Casimir bounds for Cr₅Cu₃ as a ring of 7 with one edge capped

Sites 1, 2, 5 are Cu²⁺ (s = 1/2); sites 3, 4, 6, 7, 8 are Cr³⁺ (s = 3/2). H = Σ J Sᵢ·Sⱼ over 9 bonds (model values, cm⁻¹):
J = 20 on 1–7, 2–3
J = −20 on 1–2
J = 10 on 1–8, 2–8, 4–5, 5–6
J = 4 on 3–4, 6–7
Bound E₀, the lowest of its 8192 energies, by splitting H into solvable pieces.

Bounds are rounded outwards (lower ones down, upper ones up). Gaps, the slack and its shares come from the printed numbers.

If H is a sum of pieces, E₀ is at least the sum of their lowest eigenvalues. S(A) sums the spins on the sites A, so S(A)² = Σ s(s+1) + 2Σ Sᵢ·Sⱼ. Two such spins of sizes a and b, coupled to c (written a ⊗ b → c), have S(A)·S(B) = [c(c+1) − a(a+1) − b(b+1)]/2. Images are under (1 2)(3 7)(4 6).

Minimizing each bond, E₀ ≥ −20×(1/2)×(1/2) − 2×20×(1/2)×(3/2 + 1) − 4×10×(1/2)×(3/2 + 1) − 2×4×(3/2)×(3/2 + 1) = −135. That would need S₁·S(7,8) = −2×1.25 = −2.5, below its minimum −2.

A star is a site with some of its neighbours. A linear program shares the couplings among stars:
  10 S₁·S(7,8) ≥ −10×(1/2)×(3 + 1) = −20; likewise S₂·S(3,8)
  4 S₃·S(2,4) ≥ −4×(3/2)×(2 + 1) = −18; likewise S₇·S(1,6)
  10 S₅·S(4,6) ≥ −10×(1/2)×(3 + 1) = −20
  −20 S₁·S₂ ≥ −20×(1/2)×(1/2) = −5
  6 S₁·S₇ ≥ −6×(1/2)×(3/2 + 1) = −7.5; likewise S₂·S₃
Pairs in several pieces get their full J: 10 + 6 + 4 = 20 on 1–7 (and pairs equivalent by symmetry). So E₀ ≥ −2×20 − 2×18 − 20 − 5 − 2×7.5 = −116. Triangles such as S(1,2,8)² gain nothing.

Any state's mean energy bounds E₀ from above. A collinear state with 3, 5, 7, 8 down satisfies every bond and gives −2×15 − 2×9 − 4×7.5 − 5 = −83. In a coupled state Sᵢ acts as gᵢS(A) (projection theorem), with g = 1 at first. Joining A to B adds the energy K times the product S(A)·S(B), where K = Σ J gᵢgⱼ over the bonds between them:
  Align S(4,6) to 3: g = 1/2.
  Align S(7,8) to 3: g = 1/2.
  S(4,6) with S₅, 3 ⊗ 1/2 → 5/2: product (8.75 − 12 − 0.75)/2 = −2, K = 2×10×(1/2) = 10, energy −20; g scales by (12 − 2)/8.75 = 8/7 and −1/7.
  S₂ with S(4,5,6), 1/2 ⊗ 5/2 → 3: product (12 − 0.75 − 8.75)/2 = 1.25, K = 0, energy 0; g scales by (0.75 + 1.25)/12 = 1/6 and 5/6.
  S₁ with S(7,8), 1/2 ⊗ 3 → 5/2: product (8.75 − 0.75 − 12)/2 = −2, K = 20×(1/2) + 10×(1/2) = 15, energy −30; g scales by (0.75 − 2)/8.75 = −1/7 and 8/7.
  S(1,7,8) with S₃, 5/2 ⊗ 3/2 → 4: product (20 − 8.75 − 3.75)/2 = 3.75, K = 0, energy 0; g scales by (8.75 + 3.75)/20 = 5/8 and 3/8.
  S(1,3,7,8) with S(2,4,5,6), 4 ⊗ 3 → 1: product (2 − 20 − 12)/2 = −15, K = −20×(−5/56)×(1/6) + 20×(1/6)×(3/8) + 4×(3/8)×(10/21) + 4×(5/14)×(10/21) + 10×(1/6)×(5/14) = 520/147, energy −2600/49.
So E₀ ≤ −20 − 30 − 2600/49 = −5050/49, with S = 1.

method | certified E₀ | relative gap to −108.12
9 bonds | ≥ −135.00 | 25%
+ 14 stars | ≥ −116.00 | 7.3%
+ 1 triangle | ≥ −116.00 | 7.3%
+ mixtures of S(A)², S(B)², S(A)·S(B) (0.1 s) | ≥ −116.00 | 7.3%
SDP, ⟨O†O⟩ ≥ 0 for O linear in the spins (16 moments, <0.1 s) | ≥ −179.17 | 66%
SDP, O quadratic (187 moments, <0.1 s) | ≥ −108.65 | 0.49%
collinear | ≤ −83.00 | 23%
coupled | ≤ −103.06 | 4.7%
diagonalization (blocks ≤ 260, <0.1 s) | −108.13 to −108.12 | 0

Uncertified ⟨Sᵢ·Sⱼ⟩, averaged over images, in the ground state (coupled state in brackets): 0.19 (0.22) on 1–2, −1.09 (−0.97) on 1–7, −0.84 (−0.95) on 1–8, −3.07 (−2.61) on 3–4, −0.97 (−1.00) on 4–5. The last split's slack, −108.12 + 116 = 7.88, divides among its pieces by how far their means in that state (from unrounded correlations) exceed their minima:
piece | mean | minimum | share with images
4 S₃·S(2,4) | −16.63 | −18 | 35%
6 S₁·S₇ | −6.55 | −7.5 | 24%
10 S₁·S(7,8) | −19.30 | −20 | 18%
−20 S₁·S₂ | −3.74 | −5 | 16%
10 S₅·S(4,6) | −19.43 | −20 | 7%

Diagonalization finds S = 1 for the ground state. It puts other total spins, led by 2, above −104.84, so at least 3.28 cm⁻¹ higher.